Four electrons on a ring with a barrier

Four electrons (ħ = m = 1) move in the continuum on a ring of circumference 10, with −5 ≤ x ≤ 5, in the potential v(x) = 0.2χ[−0.25, 0.25], where χ is 1 on its interval and 0 elsewhere. They have the softened Coulomb repulsion w(r) = 2/√(r² + 0.25) along the chord r = (10/π)|sin(πΔx/10)|. E is the lowest singlet without flux. What does a flux Φ of half a quantum do?

Bounds, including those on w and one-electron levels, are rounded outwards (lower ones down, upper ones up). Gaps come from the printed numbers.

The lowest one-electron levels are:
Φ | orbital | free wavenumber | energy to first order in v | certified at least
0 | 1 | 0 | 0 + 0.010 | 0.008
0 | 2, 3 | ±(1/5)π | 0.197 + 0.010 ± 0.010 | 0.197, 0.216
0 | 4, 5 | ±(2/5)π | 0.790 + 0.010 ± 0.009 | 0.790, 0.809
½ | 1, 2 | ±(1/10)π | 0.049 + 0.010 ± 0.010 | 0.049, 0.067
½ | 3, 4 | ±(3/10)π | 0.444 + 0.010 ± 0.010 | 0.444, 0.463
Dropping w gives E ≥ 2 × 0.008 + 2 × 0.197 = 0.410, and w ≥ w(10/π) ≥ 0.620 for each of six pairs raises that to 4.130.

A preliminary trial state gives E ≤ 6.32. Bazley's inequality w ≥ P[P(w + c)⁻¹P]⁻¹P − c holds for any projection P and shift c > 0. If P keeps the orbital products with energy under the cutoff 6.32 + 6c, all others stay at or above 6.32, and a finite matrix gives the bound. Projected singly, the pairs in the orbitals (1,1,2,2), even or odd under exchange, would trade means for harmonic means:
pair | number | ⟨w⟩ | 1/⟨1/(w + 0.3)⟩ − 0.3
(1,1) even | 1 | 1.298 | 0.995
(1,2) odd | 3 | 1.295 − 0.526 ≈ 0.769 | 0.733
(1,2) even | 1 | 1.295 + 0.526 ≈ 1.821 | 1.420
(2,2) even | 1 | 1.436 | 1.030
First order is about 0.410 + 1.298 + 3 × 0.769 + 1.821 + 1.436 ≈ 7.272. The cutoff 8.12 keeps 661 singlets and gives 6.257. The best trial state's main configurations in the first eight orbitals have these uncertified weights.
orbitals | energy | in that matrix's lowest state | in the best trial state
(2,2,3,3) | 2 × 0.197 + 2 × 0.216 = 0.826 | 0.3111 | 0.3102
(1,1,2,2) | 2 × 0.008 + 2 × 0.197 = 0.410 | 0.2049 | 0.2048
(1,1,3,3) | 2 × 0.008 + 2 × 0.216 = 0.448 | 0.1625 | 0.1611
(1,2,3,4) | 0.008 + 0.197 + 0.216 + 0.790 = 1.211 | 0.0804 | 0.0800
(1,1,4,4) | 2 × 0.008 + 2 × 0.790 = 1.596 | 0.0627 | 0.0632
(1,1,5,5) | 2 × 0.008 + 2 × 0.809 = 1.634 | 0.0547 | 0.0552
(1,2,2,5) | 0.008 + 2 × 0.197 + 0.809 = 1.211 | 0.0389 | 0.0387
all others | – | 0.0848 | 0.0868

Rayleigh–Ritz gives upper bounds, and gaps are relative to w's effect, 5.85.
c | cutoff | states | lower | upper | gap | time
0.3 | 8.12 | 661 | 6.2575 | 6.2637 | 0.11% | 0.69 s
1 | 12.32 | 1598 | 6.2611 | 6.2625 | 0.024% | 2.6 s
At the fixed cutoff 8.12, c = 0.015 gives 6.2565, c = 0.15 gives 6.2570, c = 0.3 gives 6.2575 and c = 0.33 gives only the omitted states' 8.12 − 6 × 0.33 = 6.14. Altogether 6.2611 ≤ E ≤ 6.2625.

The same method encloses the other states.
state | bound without w | main orbitals and weight | lower | upper | minus E
lowest triplet at Φ = 0 | 0.429 | (1,1,2,3), 68% | 6.2026 | 6.2045 | [−0.0599, −0.0566]
lowest quintet at Φ = 0 | 1.211 | (1,2,3,4), 96% | 6.51901 | 6.51946 | [0.25651, 0.25836]
lowest singlet at Φ = ½ | 0.232 | (1,1,2,2), 66% | 6.14574 | 6.14668 | [−0.11676, −0.11442]
lowest triplet at Φ = ½ | 0.609 | (1,2,2,3), 31% | 6.3104 | 6.3127 | [0.0479, 0.0516]
lowest quintet at Φ = ½ | 1.023 | (1,2,3,4), 96% | 6.33515 | 6.33560 | [0.07265, 0.07450]
The flux lowers the ground state by between 0.05592 and 0.05876. The ground state is a triplet at Φ = 0 and a singlet at Φ = ½.

Other repulsions give:
w | ground state at Φ = 0 | at Φ = ½ | shift
0.2/√(r² + 0.25) | triplet [1.06276, 1.06347] | singlet [0.89126, 0.89204] | [−0.17221, −0.17072]
0.5/√(r² + 0.25) | triplet [1.9748, 1.9792] | singlet [1.8355, 1.8381] | [−0.1437, −0.1367]
1/√(r² + 0.25) | triplet [3.4324, 3.4395] | singlet [3.3309, 3.3356] | [−0.1086, −0.0968]
3/√(r² + 0.25) | triplet [8.8596, 8.8624] | singlet [8.8274, 8.8287] | [−0.0350, −0.0309]